Testing 17 moments of five fermion modes

The c are fermion operators, and n = c†c. Does any state have these means?
  (a) ⟨n₁⟩ = 0.32, ⟨n₅⟩ = 0.54, ⟨n₁n₂⟩ = 0.28, ⟨n₁n₄⟩ = 0, ⟨n₁n₅⟩ = 0.02, ⟨n₂n₃⟩ = 0.02, ⟨n₂n₄⟩ = 0.22, ⟨n₂n₅⟩ = 0.28, ⟨n₃n₄⟩ = 0.22, ⟨n₃n₅⟩ = 0.02, ⟨n₄n₅⟩ = 0.02, ⟨n₁c†₂c₅⟩ = 0.04, ⟨n₃c†₂c₄⟩ = −0.12, ⟨n₄c†₂c₅⟩ = −0.22, ⟨n₅c†₂c₄⟩ = −0.06, ⟨c†₁c†₃c₅c₂⟩ = −0.04, ⟨c†₁c†₃c₅c₄⟩ = 0.18
  (b) ⟨n₁⟩ = 0.44, ⟨n₅⟩ = 0.6, ⟨n₁n₂⟩ = 0.1, ⟨n₁n₄⟩ = 0.04, ⟨n₁n₅⟩ = 0.36, ⟨n₂n₃⟩ = 0.26, ⟨n₂n₄⟩ = 0.2, ⟨n₂n₅⟩ = 0.04, ⟨n₃n₄⟩ = 0.16, ⟨n₃n₅⟩ = 0.04, ⟨n₄n₅⟩ = 0.16, ⟨n₁c†₂c₅⟩ = −0.2, ⟨n₃c†₂c₄⟩ = 0.24, ⟨n₄c†₂c₅⟩ = 0.1, ⟨n₅c†₂c₄⟩ = −0.28, ⟨c†₁c†₃c₅c₂⟩ = −0.16, ⟨c†₁c†₃c₅c₄⟩ = −0.08
  (c) ⟨n₁⟩ = 0.5, ⟨n₅⟩ = 0.2, ⟨n₁n₂⟩ = 0.18, ⟨n₁n₄⟩ = 0.08, ⟨n₁n₅⟩ = 0.02, ⟨n₂n₃⟩ = 0.18, ⟨n₂n₄⟩ = 0.12, ⟨n₂n₅⟩ = 0.02, ⟨n₃n₄⟩ = 0.02, ⟨n₃n₅⟩ = 0.08, ⟨n₄n₅⟩ = 0.08, ⟨n₁c†₂c₅⟩ = 0.06, ⟨n₃c†₂c₄⟩ = −0.06, ⟨n₄c†₂c₅⟩ = 0.36, ⟨n₅c†₂c₄⟩ = −0.04, ⟨c†₁c†₃c₅c₂⟩ = −0.02, ⟨c†₁c†₃c₅c₄⟩ = −0.26
  (d) ⟨n₁⟩ = 0.8, ⟨n₅⟩ = 0.24, ⟨n₁n₂⟩ = 0.12, ⟨n₁n₄⟩ = 0.52, ⟨n₁n₅⟩ = 0.18, ⟨n₂n₃⟩ = 0.3, ⟨n₂n₄⟩ = 0.42, ⟨n₂n₅⟩ = 0.08, ⟨n₃n₄⟩ = 0.22, ⟨n₃n₅⟩ = 0.18, ⟨n₄n₅⟩ = 0, ⟨n₁c†₂c₅⟩ = −0.16, ⟨n₃c†₂c₄⟩ = −0.1, ⟨n₄c†₂c₅⟩ = −0.4, ⟨n₅c†₂c₄⟩ = 0, ⟨c†₁c†₃c₅c₂⟩ = 0.18, ⟨c†₁c†₃c₅c₄⟩ = 0

(a) For A = x₁·c†₁c₄c₂ + x₂·c†₁c₅c₄ + x₃·c†₅c₃c₂ + x₄·c†₅c₄c₃ with real x, every state has ⟨A†A + AA†⟩ = xᵀMx ≥ 0 (the T2 condition). Here Mᵢⱼ is the real part of ⟨Oᵢ†Oⱼ + OⱼOᵢ†⟩, for the operators O in A. The given means are real, so the adjoint of each operator has the same mean:
  M₁₁ = ⟨n₁⟩ − ⟨n₁n₂⟩ − ⟨n₁n₄⟩ + ⟨n₂n₄⟩; M₁₂ = ⟨n₁c†₂c₅⟩ − ⟨n₄c†₂c₅⟩; M₁₃ = ⟨c†₁c†₃c₅c₄⟩; M₁₄ = ⟨c†₁c†₃c₅c₂⟩
  M₂₂ = ⟨n₁⟩ − ⟨n₁n₄⟩ − ⟨n₁n₅⟩ + ⟨n₄n₅⟩; M₂₃ = 0; M₂₄ = 0
  M₃₃ = ⟨n₅⟩ + ⟨n₂n₃⟩ − ⟨n₂n₅⟩ − ⟨n₃n₅⟩; M₃₄ = −⟨n₃c†₂c₄⟩ + ⟨n₅c†₂c₄⟩
  M₄₄ = ⟨n₅⟩ + ⟨n₃n₄⟩ − ⟨n₃n₅⟩ − ⟨n₄n₅⟩
With the given numbers, M = [[0.26, 0.26, 0.18, −0.04], [0.26, 0.32, 0, 0], [0.18, 0, 0.26, 0.06], [−0.04, 0, 0.06, 0.72]]. No principal 2 × 2 minor is negative. Completing squares,
  50xᵀMx = (1/16)(13x₁ + 16x₂)² + (1/13)(9x₁ + 13x₃ + 3x₄)² + (1/5967)(−53x₁ + 459x₄)² − (31315/7344)x₁².

The squared forms are independent, so a negative coefficient makes xᵀMx negative for some x, and no state has these means. For example, A = c†₁c₄c₂ − c†₁c₅c₄ − c†₅c₃c₂ demands 2⟨n₁⟩ + ⟨n₅⟩ − ⟨n₁n₂⟩ − 2⟨n₁n₄⟩ − ⟨n₁n₅⟩ + ⟨n₂n₃⟩ + ⟨n₂n₄⟩ − ⟨n₂n₅⟩ − ⟨n₃n₅⟩ + ⟨n₄n₅⟩ − 2⟨n₁c†₂c₅⟩ + 2⟨n₄c†₂c₅⟩ − 2⟨c†₁c†₃c₅c₄⟩ ≥ 0, but 2·0.32 + 0.54 − 0.28 − 0.02 + 0.02 + 0.22 − 0.28 − 0.02 + 0.02 − 2·0.04 + 2·(−0.22) − 2·0.18 = −0.04.

(b) With the given numbers, M = [[0.5, −0.3, −0.08, −0.16], [−0.3, 0.2, 0, 0], [−0.08, 0, 0.78, −0.52], [−0.16, 0, −0.52, 0.56]]. Completing squares,
  50xᵀMx = (5/2)(−3x₁ + 2x₂)² + (1/10)(5x₁ − 8x₃ − 16x₄)² + (1/15)(−97x₃ + 6x₄)² − (1784/3)x₃².

No state has these means: A = c†₁c₄c₂ + 2c†₁c₅c₄ + c†₅c₃c₂ + c†₅c₄c₃ demands 5⟨n₁⟩ + 2⟨n₅⟩ − ⟨n₁n₂⟩ − 5⟨n₁n₄⟩ − 4⟨n₁n₅⟩ + ⟨n₂n₃⟩ + ⟨n₂n₄⟩ − ⟨n₂n₅⟩ + ⟨n₃n₄⟩ − 2⟨n₃n₅⟩ + 3⟨n₄n₅⟩ + 4⟨n₁c†₂c₅⟩ − 2⟨n₃c†₂c₄⟩ − 4⟨n₄c†₂c₅⟩ + 2⟨n₅c†₂c₄⟩ + 2⟨c†₁c†₃c₅c₂⟩ + 2⟨c†₁c†₃c₅c₄⟩ ≥ 0, but 5·0.44 + 2·0.6 − 0.1 − 5·0.04 − 4·0.36 + 0.26 + 0.2 − 0.04 + 0.16 − 2·0.04 + 3·0.16 + 4·(−0.2) − 2·0.24 − 4·0.1 + 2·(−0.28) + 2·(−0.16) + 2·(−0.08) = −0.08.

(c) With the given numbers, M = [[0.36, −0.3, −0.26, −0.02], [−0.3, 0.48, 0, 0], [−0.26, 0, 0.28, 0.02], [−0.02, 0, 0.02, 0.06]]. Completing squares,
  50xᵀMx = (3/8)(−5x₁ + 8x₂)² + (1/3)(−x₁ + x₃ + 3x₄)² + (1/123)(−38x₁ + 41x₃)² − (1131/328)x₁².

No state has these means: A = 2c†₁c₄c₂ + c†₁c₅c₄ + c†₅c₃c₂ demands 5⟨n₁⟩ + ⟨n₅⟩ − 4⟨n₁n₂⟩ − 5⟨n₁n₄⟩ − ⟨n₁n₅⟩ + ⟨n₂n₃⟩ + 4⟨n₂n₄⟩ − ⟨n₂n₅⟩ − ⟨n₃n₅⟩ + ⟨n₄n₅⟩ + 4⟨n₁c†₂c₅⟩ − 4⟨n₄c†₂c₅⟩ + 4⟨c†₁c†₃c₅c₄⟩ ≥ 0, but 5·0.5 + 0.2 − 4·0.18 − 5·0.08 − 0.02 + 0.18 + 4·0.12 − 0.02 − 0.08 + 0.08 + 4·0.06 − 4·0.36 + 4·(−0.26) = −0.04.

(d) With the given numbers, M = [[0.58, 0.24, 0, 0.18], [0.24, 0.1, 0, 0], [0, 0, 0.28, 0.1], [0.18, 0, 0.1, 0.28]]. Completing squares,
  50xᵀMx = (1/5)(12x₁ + 5x₂)² + (1/5)(x₁ + 45x₄)² + (1/14)(14x₃ + 5x₄)² − (5499/14)x₄².

No state has these means: A = c†₁c₄c₂ − 2c†₁c₅c₄ − c†₅c₄c₃ demands 5⟨n₁⟩ + ⟨n₅⟩ − ⟨n₁n₂⟩ − 5⟨n₁n₄⟩ − 4⟨n₁n₅⟩ + ⟨n₂n₄⟩ + ⟨n₃n₄⟩ − ⟨n₃n₅⟩ + 3⟨n₄n₅⟩ − 4⟨n₁c†₂c₅⟩ + 4⟨n₄c†₂c₅⟩ − 2⟨c†₁c†₃c₅c₂⟩ ≥ 0, but 5·0.8 + 0.24 − 0.12 − 5·0.52 − 4·0.18 + 0.42 + 0.22 − 0.18 − 4·(−0.16) + 4·(−0.4) − 2·0.18 = −0.06.